Free energy of a mixed-spin Heisenberg cluster of six sites

Quantum spins a, b, c, d, f of size 1/2 and e of size 5/2 have H = ΣJ S·S′ = a·e + b·e + c·e + 3 (a·f + b·d + c·d). With ħ and Boltzmann's constant 1, bound F = −T ln Z at T = 2.

Bounds are rounded outwards (lower ones down, upper ones up), and the gaps between them come from the printed numbers.

There are 2⁵ × 6 = 192 states. With X = S(S + 1) = 3/4 and 35/4, the means mₙ of Hⁿ over them are m₁ = 0, m₂ = ΣJ²XX′/3 = (3×(3/4)×(35/4) + 3×9×(3/4)²)/3 = 93/8 and, with no triangles, m₃ = −ΣJ³XX′/6 = −(3×(3/4)×(35/4) + 3×27×(3/4)²)/6 = −87/8. Exact integer traces give the next ones as 11577/32, −16125/16, 1070409/64, −41883303/512.

Adding angular momenta, e·(a + b + c) ≥ −21/4, 3 a·f ≥ −9/4 and 3 d·(b + c) ≥ −3, so H ≥ −21/2. Parallel spins give the ceiling 6.

Z/192 is the mean over the spectrum of φ(x) = exp(−(1/2)x), whose derivatives alternate in sign. A Gauss, Radau or Lobatto rule replaces the spectrum by a few weighted nodes with the same first K moments. It fixes none, one or both of those two ends as nodes, and the others are the roots of an orthogonal polynomial. By Hermite's remainder it overestimates Z if it has a node at −21/2, and otherwise underestimates it.
K = 2: Radau gives (31/325) φ(−21/2) + (294/325) φ(31/28) ≈ 18.177 + 0.520, so F ≥ −16.372.
   Radau gives (96/127) φ(−31/16) + (31/127) φ(6) ≈ 1.9915 + 0.0122, so F ≤ −11.904.
K = 3: Lobatto gives 0.042425 φ(−21/2) + 0.77866 φ(−221/274) + 0.1789 φ(6) ≈ 8.085 + 1.165 + 0.009, so F ≥ −14.967.
   Gauss, from the roots of 248x² + 232x − 2883, gives 0.43204 φ(−3.9092) + 0.5680 φ(2.974) ≈ 3.051 + 0.128, so F ≤ −12.828.
K = 4: Radau, from the roots of 4894x² − 6197x − 44963, gives 0.021316 φ(−21/2) + 0.5533 φ(−2.463) + 0.4254 φ(3.730) ≈ 4.062 + 1.896 + 0.066, so F ≥ −14.107.
   Radau, from the roots of 9916x² + 46220x − 43695, gives 0.228831 φ(−5.46715) + 0.6500 φ(0.8060) + 0.1212 φ(6) ≈ 3.5212 + 0.4344 + 0.0060, so F ≤ −13.268.
K = 5: Lobatto, from the roots of 1128468x² + 2826064x − 6935719, gives 0.0113996 φ(−21/2) + 0.33232 φ(−4.0296) + 0.553963 φ(1.5253) + 0.102315 φ(6) ≈ 2.172 + 2.492 + 0.258 + 0.005, so F ≥ −13.705.
   Gauss, from the roots of x³ + 2.5082x² − 28.775x − 18.283, gives 0.1347 φ(−6.502) + 0.5960 φ(−0.6108) + 0.2693 φ(4.604) ≈ 3.477 + 0.809 + 0.027, so F ≤ −13.438.
K = 6: Radau, from the roots of x³ − 0.2297x² − 25.31x + 6.871, gives 0.0073313 φ(−21/2) + 0.21968 φ(−5.051) + 0.56685 φ(0.2716) + 0.20614 φ(5.009) ≈ 1.397 + 2.745 + 0.495 + 0.017, so F ≥ −13.591.
   Radau, from the roots of x³ + 7.29475x² − 6.46388x − 39.3750, gives 0.073351 φ(−7.4532) + 0.42835 φ(−2.2206) + 0.4120 φ(2.379) + 0.08628 φ(6) ≈ 3.047 + 1.300 + 0.125 + 0.004, so F ≤ −13.512.

Twenty traces took <0.01 s. Gaps are relative to −T ln 192 − F, which is 3.02 at the last row's midpoint, and K = 11 is skipped.
K | F ≥ | F ≤ | gap
6 | −13.591 | −13.512 | 2.6%
7 | −13.548 | −13.529 | 0.63%
8 | −13.5380 | −13.5342 | 0.13%
9 | −13.53542 | −13.53484 | 0.019%
10 | −13.535069 | −13.534975 | 0.0031%
12 | −13.5349940 | −13.5349924 | 5.3×10⁻⁵%
For the lower bound at K = 6, the bond-by-bond floor −12 gives −13.629, and the floor −8.56 from a certified diagonalization gives −13.547.

The susceptibility has χT = tr M²e^(−H/T)/Z, with M = ΣSᶻ. The same rules bound that trace, on the spectrum weighted by M², and it is divided by the opposite bound on Z. The mean of M² over all states is ΣX/3 = 25/6, that of M²H is (2/9)ΣJXX′ = 11/2, and higher powers of H give 431/8, 971/8, 12405/8, 333019/128. With K = 12:
T | F ≥ | F ≤ | χT ≥ | χT ≤
8 | −42.811 | −42.810 | 3.528 | 3.529
4 | −22.560 | −22.559 | 3.009 | 3.010
2 | −13.535 | −13.534 | 2.349 | 2.350
1 | −10.356 | −10.354 | 1.981 | 1.985
1/2 | −9.42 | −9.36 | 1.81 | 2.20